A particle in a convex quadrilateral

The vertices are A(0, 0), B(7, 0), C(9, 5) and D(1, 4). Bound the lowest eigenvalue λ of the continuum −∇² with hard walls.

Bounds are rounded outwards (lower ones down, upper ones up), and mean energies are rounded up. Gaps and errors come from the printed bounds.

Each side has a linear function d that vanishes on it, and a point's distance from it is d/|∇d|.

side | function | length | value at (4, 2) | length/distance
AB | d₁ = y | 7 | 2 | 7/2
BC | d₂ = 2y + 35 − 5x | √29 | 19 | 29/19
CD | d₃ = x + 31 − 8y | √65 | 19 | 65/19
DA | d₄ = 4x − y | √17 | 14 | 17/14

The area is S = 33, the perimeter P = 24.571, and the last column adds up to Q = 9.6617. As 38d₁ + d₂ + 5d₃ = 190, the inradius is R ≤ 190/(38 + √29 + 5√65) ≤ 2.271. With j = 2.4048255… the first zero of J₀, the classical inequalities for convex regions give:

name | inequality | bound
Hersch | λ ≥ (π/2R)² | 0.4784
Makai | λ ≥ (πP/4S)² | 0.3419
Faber–Krahn | λ ≥ πj²/S | 0.5505
Pólya–Szegő | λ ≤ j²Q/2S | 0.8466
Pólya | λ ≤ (πP/2S)² | 1.368

Next, |∇ψ|² = (∂yψ)² + (∂xψ)². The longest chords in these directions are (19/4)×(0, 1) (between B and (7, 19/4)) and (38/5)×(1, 0) (between D and (43/5, 4)). On a chord t×v, the squared derivative along v costs at least π²/t², so λ ≥ π²(16/361 + 25/1444) ≥ 0.6083.

Barta's bound is the infimum of −∇²φ/φ for a positive φ. With φ = d₁^0.8 d₂^0.6 d₃^0.9 d₄^0.4 that ratio is

0.16/d₁² + 6.96/d₂² + 5.85/d₃² + 4.08/d₄² − 1.92/(d₁d₂) + 11.52/(d₁d₃) + 0.64/(d₁d₄) + 22.68/(d₂d₃) + 10.56/(d₂d₄) − 8.64/(d₃d₄).

Exact Bernstein coefficients on 22 triangles show it to be at least 0.434. At (4.6, 2.2), where d = (2.2, 16.4, 18, 16.2), it is 0.4351. This bound is below Faber–Krahn's.

Crouzeix–Raviart elements prove λ₂ ≥ 1.24, so Temple's bound is mean − variance/(1.24 − mean). The trial states are d₁d₂d₃d₄ times a polynomial. The mean energy and variance below belong to the polynomial that is best for Temple, and Rayleigh's upper bound has its own.

degree | terms | mean | variance | Temple | Rayleigh | gap/Rayleigh | time
0 | 1 | 0.7349 | 0.14913 | 0.4396 | 0.7349 | 40% | 6 ms
1 | 3 | 0.7261 | 0.09991 | 0.5316 | 0.7228 | 26% | 8 ms
2 | 6 | 0.7024 | 0.01346 | 0.6773 | 0.7010 | 3.4% | 10 ms
4 | 15 | 0.70001 | 0.0048 | 0.6911 | 0.6998 | 1.2% | 20 ms
6 | 28 | 0.6997 | 0.0026 | 0.6948 | 0.6997 | 0.70% | 30 ms
8 | 45 | 0.6997 | 0.0017 | 0.6965 | 0.699595 | 0.44% | 40 ms

Lehmann–Goerisch with 476 quintic finite-element functions gives 0.6995834 ≤ λ ≤ 0.6995836. Measured from the latter, Temple's error at degree 8 is about 270 times Rayleigh's. At B, with 111.8°, ψ grows as r^1.61, but these polynomials as r².